Weighted clusters for the spin-1/2 ring-exchange model on the line graph of the Cairo pentagonal lattice, J = (1, 1, 1, 1), K = 0.5

Spins 1/2 sit on the infinite line graph of the Cairo pentagonal lattice (a site on each of its bonds, with two sites joined if those bonds meet). Its 2D cell has ten sites (A1 to A8, B1, B2), and B2(−1,0) is B2 shifted by (−1,0) cells. Each cell's 24 bonds form four symmetry classes:
class 1, J₁ = 1: A1–A5, A1–A8, A2–A3, A2–A6, A3–A4, A4–A6, A5–A7, A7–A8 (making squares)
class 2, J₂ = 1: A1–A7, A2–A4, A3–A6, A5–A8 (making dimers)
class 3, J₃ = 1: A1–B1, A2–B1, A3–B2(−1,0), A4–B1(0,−1), A5–B2, A6–B2, A7–B1(1,0), A8–B2(0,1) (making four-arm stars)
class 4, J₄ = 1: A1–A2, A3–A5(−1,0), A4–A7(−1,−1), A6–A8(0,−1) (making dimers)
H = Σ J Sᵢ·Sⱼ + K Σ R counts each bond once, with K = 0.5 and ħ = 1. Each cell has a term R on the rings A1–A5–A8–A7, A1–A7–A5–A8, A2–A3–A6–A4 and A2–A4–A3–A6. It is the cyclic permutation of the four spins plus its inverse. Bound the ground-state energy per site, e.

Bounds are rounded outwards (lower ones down, upper ones up), and a tiny safety margin can shift even round values. Unless stated otherwise, gaps and percentages come from the printed numbers.

Let c₁, c₂, c₃, c₄ be the means of ⟨S·S⟩ over each class and r that of ⟨R⟩ over the rings. Then e = 0.8 c₁ + 0.4 c₂ + 0.8 c₃ + 0.4 c₄ + 0.2 r. One bond has S·S = −3/4, 1/4 at total spin 0, 1, with levels −0.75, 0.25. R lies between −2 and 2. Term by term, e ≥ −(12/5) × 0.75 − (2/5) × 1 = −2.2000.

Any state bounds e from above. These repeat a unit along the given cell vectors, perhaps with commuting or disjoint gates on top, so that interval arithmetic can evaluate them on the infinite lattice.
optimized unit | repeated by | e ≤
ten unentangled spins | (1,0) (0,1) | −0.3 + 10⁻⁶
one 10-site cluster | (1,0) (0,1) | −0.5847
two 10-site clusters joined by five 4-site gates | (1,1) (1,−1) | −0.6050

For Anderson's cluster bound, spread one cell's total couplings, 8 for c₁, 4 for c₂, 8 for c₃, 4 for c₄ and 2 for r, over the matching terms in a cluster, to make an operator W. Averaged over its symmetry copies, ⟨W⟩ = 10e in the ground state, so e ≥ λ/10 for its lowest eigenvalue λ. The weights can be tuned, and other terms added with weights that cancel over equivalent places, since neither changes that average. These are five of 36 clusters tried with tuned weights, each the best trade-off of bound and simplicity in its size range, except IV, picked as a weaker contrast:
I, A1 with its five neighbours and two further sites: A1, A8, A5, A7, B1, A2, A4(0,1), A7(−1,0)
II, A1 with its five neighbours and four further sites: A1, A8, A5, A7, B1, A2, A4(0,1), A6(0,1), B2(0,1), A7(−1,0)
III, A1 with its five neighbours and seven further sites: A1, A8, A5, A7, B1, A2, A4(0,1), A6(0,1), B2, A6, B2(0,1), A7(−1,0), A3(1,0)
IV, a class-4 bond with its seven neighbours and four further sites: A1, A2, B1, A5, A6, A3, A8, A4, A7, B1(1,0), B1(0,−1), A4(1,1), A7(−1,−1)
V, A1 with its five neighbours and eight further sites: A1, A8, A5, A7, B1, A2, A4(0,1), A6(0,1), B2, A6, B2(0,1), A7(−1,0), A3, A3(1,0)

The table has certified lower bounds on e, with the number of free weights in brackets. The gap is from a row's best bound to the best trial state's energy, relative to 0.6550, that state's depth below the infinite-temperature energy 0.05.
cluster | sites | bonds by class | equal weights | tuned weights | added pair terms | added four-site terms | gap | seconds
I | 8 | 4+2+4+2 | −0.8001 | −0.6803 (8) | −0.6800 (11) | −0.6768 (21) | 11% | 0.2
II | 10 | 5+2+6+3 | −0.7531 | −0.6688 (12) | −0.6648 (26) | not run | 9.1% | 0.5
III | 13 | 6+2+9+4 | −0.7535 | −0.6594 (17) | −0.6561 (51) | not run | 7.8% | 10
IV | 13 | 8+4+6+3 | −0.7442 | −0.6750 (7) | −0.6739 (14) | not run | 11% | 3
V | 14 | 7+3+9+4 | −0.7705 | −0.6582 (19) | −0.6539 (60) | not run | 7.5% | 14
On V, tuned weights close 68% of the gap from −0.7705 and added pair terms 2.6%. The 10 sites of II beat the 13 of IV by 0.0091.

Number the sites of II from 1 to 10. Each row's terms share its weight evenly.
for | terms | equal weight | mean in a ground state of that W | tuned weight
c₁ | 1–2 | 1.6 | −0.476 | 3.87
c₁ | 1–3 | 1.6 | −0.473 | 1.76
c₁ | 2–4 | 1.6 | −0.463 | 1.9
c₁ | 3–4 | 1.6 | −0.513 | 0.35
c₁ | 7–8 | 1.6 | −0.457 | 0.12
c₂ | 1–4 | 2 | 0.241 | 1.97
c₂ | 2–3 | 2 | 0.229 | 2.03
c₃ | 1–5 | 4/3 | 0.022 | 2.71
c₃ | 2–9 | 4/3 | −0.109 | 2.34
c₃ | 5–6 | 4/3 | −0.661 | 1.04
c₃ | 5–7 | 4/3 | 0.035 | 0.57
c₃ | 5–10 | 4/3 | −0.222 | 0.47
c₃ | 8–9 | 4/3 | −0.497 | 0.87
c₄ | 1–6 | 4/3 | −0.079 | 1.82
c₄ | 2–8 | 4/3 | −0.013 | 1.93
c₄ | 7–10 | 4/3 | −0.491 | 0.25
r | 1–3–2–4, 1–4–3–2 | 2 | −0.985 | 2
Equal weights let c₃ be −0.661 on 5–6 but 0.035 on the equivalent 5–7. Tuning gives these two terms the weights 1.0 and 0.57, and both means become −0.256 in a mixture of the tuned W's lowest states. For total Sᶻ = 0, 1, 2, 3, 4, W's lowest levels are −6.6894, −6.6873, −6.5729, −6.1020, −3.3850, and no other sector goes below the least of them. With these rounded weights, interval Cholesky factorization proves W ≥ −6.6894, so e ≥ −0.6690. The table's −0.6688 comes from a separate certificate, with the weights tuned to seven decimals.

That optimum still tells apart operators that the lattice makes equivalent. Added terms equalize the sets (a), (b) and (c) in turn, each the best of up to four tried, using five of the 14 further free weights.
set | added terms | mean just before its turn | weight
(a) | S·S on 2–5 | 0.022 | −0.113
(a) | S·S on 4–9 | 0.126 | 0.242
(a) | S·S on 5–8 | 0.100 | −0.129
(b) | S·S on 2–10 | 0.009 | 0.103
(b) | S·S on 6–8 | −0.105 | −0.103
(c) | S·S on 1–8 | −0.025 | −0.228
(c) | S·S on 2–7 | 0.015 | 0.262
(c) | S·S on 3–6 | −0.007 | −0.034
The 17 earlier weights are now 3.861, 1.65, 2.166, 0.187, 0.136, 1.87, 2.13, 2.505, 2.566, 1.156, 0.555, 0.446, 0.772, 1.733, 2.012, 0.255, 2. With this rounding, W ≥ −6.6639, so e ≥ −0.6664, a gain of 0.0026. With unrounded weights, the three steps bring 68%, 10% and 22% of the gain. The table's −0.6648 comes from a separate certificate, with all 26 free weights tuned to seven decimals.

The best lower bound is the table's entry for V with added pair terms, whose certificate isn't printed. So −0.6539 ≤ e ≤ −0.6050, which is 0.3050 to 0.3539 below the unentangled state's −0.3. Diagonalizing 20 sites with periods (1,1) (1,−1) gives an uncertified −0.6380.
uncertified mean | optimum of cluster V | best trial state | difference × coefficient in e
c₁ | −0.3749 | −0.4352 | −0.0482
c₂ | 0.1414 | 0.2107 | 0.0277
c₃ | −0.2569 | −0.2109 | 0.0368
c₄ | −0.0704 | 0.0127 | 0.0332
r | −0.8841 | −0.8881 | −0.0008
The last column adds up to 0.0487, which differs from cluster V's gap of 0.0489 owing to rounding.

Retuning cluster III, without added terms, at other values of K gives these bounds, beside some of its uncertified means:
K | e ≥ | r
−0.1 | −0.5241 | 0.51
0.1 | −0.5263 | −0.69
0.3 | −0.5902 | −0.84
0.7 | −0.7310 | −0.91
0.9 | −0.8042 | −0.92
1.3 | −0.9538 | −0.95
Used as a trial state at another K, the original ground state has energy e + (0.4 r)(K − 0.5), which can't be below that row's bound. Since e ≤ −0.6050, K = 1.3 gives r ≥ (−0.9538 + 0.6050)/0.32 ≥ −1.090 and K = 0.1 gives r ≤ (−0.5263 + 0.6050)/(−0.16) ≤ −0.491.